How much charge puts CaH²⁰⁺'s 2pπ level at −50?

An electron in ℝ³ has H = −½Δ − λ(20/r_A + 1/r_B) in atomic units, with A and B fixed 0.5 apart. 2pπ is the lowest level with axial angular momentum 1. We enclose the coupling λ at which its energy is −50.

Bounds are rounded outwards (lower ones down, upper ones up), and the denominator ⟨P·WP⟩ is rounded down. Gaps come from the printed bounds.

Put ξ = (r_A+r_B)/0.5, η = (r_B−r_A)/0.5 and ψ = (x+iy)e^(−2.5ξ)P(ξ,η), with AB along z. Times 2r_Ar_B, the equation becomes LP = λWP, with W = 10.5ξ + 9.5η ≥ 1 and
LP = −(ξ²−1)(P_ξξ − 5P_ξ) − 4ξ(P_ξ − 2.5P) − (1−η²)(P_ηη − 6.25P) + 4ηP_η.
L is symmetric for the weight [(ξ²−1)(1−η²)]e^(−5ξ), under which ξ and η are independent, with ⟨ξ⟩ = 43/30, ⟨ξ²⟩ = 161/75, ⟨η²⟩ = 1/5, ⟨η⁴⟩ = 3/35, ⟨η⁶⟩ = 1/21, ⟨η⁸⟩ = 1/33, ⟨η¹⁰⟩ = 3/143 and ⟨η¹²⟩ = 1/65.

λ is the lowest eigenvalue of this problem, and Temple's bound needs a floor ρ under the second. The values of 1/λ are the eigenvalues of the attraction relative to −½Δ + 50. For one charge Z they are (1/10)Z times 1/2 (once), 1/3, 1/4, …, from hydrogen's levels at m = 1. By Weyl's inequality, the sum's second is at most A's second plus B's first. So 1/λ₂ ≤ (2)(1/3) + (1/10)(1/2), and ρ = 60/43 will do. Adding the two top ones already gives λ ≥ 20/21.

L acts as
L(1) = 6.25 + 10ξ − 6.25η²,
L(η) = 10.25η + 10ξη − 6.25η³,
L(η²) = −2 + 16.25η² + 10ξη² − 6.25η⁴,
L(η³) = −6η + 24.25η³ + 10ξη³ − 6.25η⁵,
L(η⁴) = −12η² + 34.25η⁴ + 10ξη⁴ − 6.25η⁶,
so P = 3 + 7η + 9η² + 7η³ + 2η⁴ has LP = 0.75 + 30ξ + 29.75η + 70ξη + 103.5η² + 90ξη² + 126η³ + 70ξη³ + 12.25η⁴ + 20ξη⁴ − 43.75η⁵ − 12.5η⁶ and WP = 31.5ξ + 28.5η + 73.5ξη + 66.5η² + 94.5ξη² + 85.5η³ + 73.5ξη³ + 66.5η⁴ + 21ξη⁴ + 19η⁵.
Then ⟨P·LP⟩/⟨P·WP⟩ ≈ 1030.87/1048.93, the mean, is between 0.9827 and 0.9828, so λ ≤ 0.9828. The residual f = LP − 0.98WP is
0.75 − 0.87ξ + 1.82η − 2.03ξη + 38.33η² − 2.61ξη² + 42.21η³ − 2.03ξη³ − 52.92η⁴ − 0.58ξη⁴ − 62.37η⁵ − 12.5η⁶.
Averaged over η, f² is about 33.02 − 13.77ξ + 4.217ξ², and its exact coefficients give ⟨f²⟩ ≤ 22.4. The variance is at most ⟨f²/W⟩/⟨P·WP⟩, and W ≥ 1 puts that under 22.4/(1×1048.93) ≤ 0.0214. Temple's bound, mean − variance/(ρ − mean), is λ ≥ 0.9827 − 0.0214/(60/43 − 0.9828) ≥ 0.930, still short of 20/21.

Goerisch's device recovers what W ≥ 1 wastes: for any polynomial w, ⟨f²/W⟩ ≤ 2⟨fw⟩ − ⟨Ww²⟩ + ⟨(f−Ww)²⟩/1. From 22.4 at w = 0, the best w of degrees (0,1) in ξ and η gives 20.9 (λ ≥ 0.9344), (1,2) gives 16.6 (λ ≥ 0.9443), (1,4) gives 1.51 (λ ≥ 0.9792), (2,6) gives 1.20 (λ ≥ 0.9799) and (4,8) gives 1.18 (λ ≥ 0.9799).

At w = 0, dropping any term but the 3 from 3 + 7η + 9η² + 7η³ + 2η⁴ leaves only λ ≤ 1.11 without 7η, only λ ≤ 1.08 without 9η², only λ ≤ 1.02 without 7η³ and [0.808, 0.986] without 2η⁴.

Lehmann's method maximizes Temple's bound over all P of given degrees in ξ and η, still with ρ = 60/43. The small w has the same degrees as P, and the large w, which the gap refers to, one more in ξ and two more in η. Each row raises whichever degree turns out to help more.
degrees | λ ≥ (small w) | λ ≥ (large w) | λ ≤ | gap/λ | time
(0,0) | none | none | 1.285 | – | 2 ms
(0,1) | 0.108 | 0.910 | 1.060 | 15% | 3 ms
(0,2) | 0.880 | 0.968 | 0.997 | 3.0% | 4 ms
(0,3) | 0.9612 | 0.9780 | 0.9834 | 0.55% | 6 ms
(0,4) | 0.97708 | 0.98065 | 0.98155 | 0.092% | 8 ms
(0,5) | 0.98010 | 0.98124 | 0.98141 | 0.017% | 10 ms
(0,6) | 0.980428 | 0.981308 | 0.981396 | 0.0090% | 20 ms
(1,6) | 0.9813163 | 0.9813554 | 0.9813631 | 0.00078% | 50 ms
(1,7) | 0.9813279 | 0.9813586 | 0.9813628 | 0.00043% | 60 ms

By scaling, charges 20 and 1 at the distance 0.5λ have the energy (−50)/λ². By the virial theorem, distance times energy falls as they part, so CaH²⁰⁺ at 0.5 has 2pπ below (−50)/0.981363 ≤ −50.94.